A four-state model of the occupation of π₄ in boratabenzene, bounded by hand

Boratabenzene, C₅H₆B⁻, is the planar ring BH–CH–CH–CH–CH–CH, numbered 1 to 6 in that order. The ring atoms lie on a circle in the yz plane, with z pointing from its centre to B1 and numbers increasing from +z towards +y, and outside bonds are radial. Its bonds, and their symmetric copies, are B1–C2 = 1.52, C2–C3 = 1.40, C3–C4 = 1.41, B–H = 1.19 and C–H = 1.09 Å. Take the Coulomb Hamiltonian Ĥ of 6 π electrons (36 more are frozen) in 6 orbitals: π₁² π₂² π₃² of Hartree–Fock (RHF) in cc-pVDZ, and the 3 virtual π combinations closest to the STO-3G space. A is the occupation of π₄, the number of electrons in that orbital.

Keep only the RHF determinant Φ and the normalized parts π₂² → π₄² of ĤΦ, π₂ π₃ → π₄ π₅ of ĤΦ and π₃² → π₅² of ĤΦ. In that order, rounding defines a finite model. With rows separated by semicolons, the energy above Φ's, in 0.01 Eh, is
H = [0, 8, 8, 6; 8, 70, 2, 0; 8, 2, 78, 2; 6, 0, 2, 67],
and A = 0.1B, with
B = [0, 0, 0, 0; 0, 20, 0, 0; 0, 0, 10, 0; 0, 0, 0, 0].
Enclose ⟨B⟩ in the lowest eigenvector ψ of H, whose eigenvalue is E₀. Bounds are rounded outwards.

The bounds on s² and 2sΔ, and the second proof's energy U, are rounded up before they are used. Widths and the percentage come from the printed numbers.

Without its first row and column, H has Gershgorin discs that start at 70 − 2 = 68, 78 − 2 − 2 = 74 and 67 − 2 = 65. By interlacing, its second eigenvalue is at least β = 65. The discs of B give 0 ≤ B ≤ 20. A trial vector with mean energy U and variance σ² is within an angle of ψ whose sine s obeys s² ≤ σ²/(σ² + (β − U)²). If B has mean b and variance Δ² in it, splitting ψ along and across it gives b − 2sΔ − s²(b − 0) ≤ ⟨B⟩ ≤ b + 2sΔ + s²(20 − b).

Φ itself has U = b = 0, σ² = 8² + 8² + 6² = 164 and Δ² = 0. So s² ≤ 164/(164 + 65²) ≈ 0.0374, 2sΔ ≤ 0, and ⟨B⟩ lies in [0.00, 0.75].

First-order perturbation theory gives (1, −8/70, −8/78, −6/67), and 20 times that rounds to v = (20, −2, −2, −2). Then v·v = 412, Hv = (−44, 16, −4, −18) and Bv = (0, −40, −20, 0), so U = −868/412 ≈ −2.10680, σ² = 2532/412 − U² ≈ 1.7070, b = 120/412 ≈ 0.291 and Δ² = 2000/412 − b² ≈ 4.770. So s² ≤ 1.7070/(1.7070 + 67.107²) ≈ 0.000379, 2sΔ ≤ 0.0851, and ⟨B⟩ lies in [0.20, 0.39].

Correcting each entry but the first by its residual over H_ii − U gives (20, −2 − 11.8/72.1, −2 + 8.2/80.1, −2 + 22.2/69.1), and 5 times that rounds to v = (100, −11, −9, −8). Then v·v = 10266, Hv = (−208, 12, 60, 46) and Bv = (0, −220, −90, 0), so U = −21840/10266 ≈ −2.127411, σ² = 49124/10266 − U² ≈ 0.25924, b = 3230/10266 ≈ 0.315 and Δ² = 56500/10266 − b² ≈ 5.405. So s² ≤ 0.25924/(0.25924 + 67.127²) ≈ 5.76×10⁻⁵, 2sΔ ≤ 0.0353, and ⟨B⟩ lies in [0.279, 0.352].

A second proof needs no gap. If H + λB − L is positive, its mean in ψ gives λ⟨B⟩ ≥ L − E₀ ≥ L − U, with U = −2.1274 from the last v. Each L is just under the lowest eigenvalue of H + λB, found numerically, at the best of 12 round λ of each sign. For λ = 0.2 and L = −2.0703 that matrix is [2.0703, 8, 8, 6; 8, 76.0703, 2, 0; 8, 2, 82.0703, 2; 6, 0, 2, 69.0703]. Eliminating from the last row up, exactly but shown rounded, leaves [1.54909, 8, 7.82626; 8, 76.0703, 2; 7.82626, 2, 82.01239], then [0.80225, 7.80914; 7.80914, 76.02153], and finally 0.80225 − 7.80914²/76.02153 ≈ 7×10⁻⁵. All pivots are positive, so ⟨B⟩ ≥ (−2.0703 + 2.1274)/0.2 = 0.2855.

For λ = −0.2 and L = −2.197 that matrix is [2.197, 8, 8, 6; 8, 68.197, 2, 0; 8, 2, 78.197, 2; 6, 0, 2, 69.197]. Eliminating from the last row up, exactly but shown rounded, leaves [1.67675, 8, 7.82658; 8, 68.197, 2; 7.82658, 2, 78.13919], then [0.89282, 7.79968; 7.79968, 68.14581], and finally 0.89282 − 7.79968²/68.14581 ≈ 0.0001. All pivots are positive, so ⟨B⟩ ≤ (−2.197 + 2.1274)/(−0.2) = 0.348.

The second proof's interval is 1.2 times narrower than the first proof's best. Together they put ⟨B⟩ in [0.2855, 0.348], and this model's ⟨A⟩ in [0.02855, 0.0348]. Diagonalization (uncertified) gives E₀ = −2.1307, a second eigenvalue of 66.9 against β = 65, and ⟨B⟩ = 0.316, of whose size the width is 20%. With all ¹A₁ states of these orbitals, ⟨A⟩ would be 0.07; the bounds cover neither the truncation nor the rounding.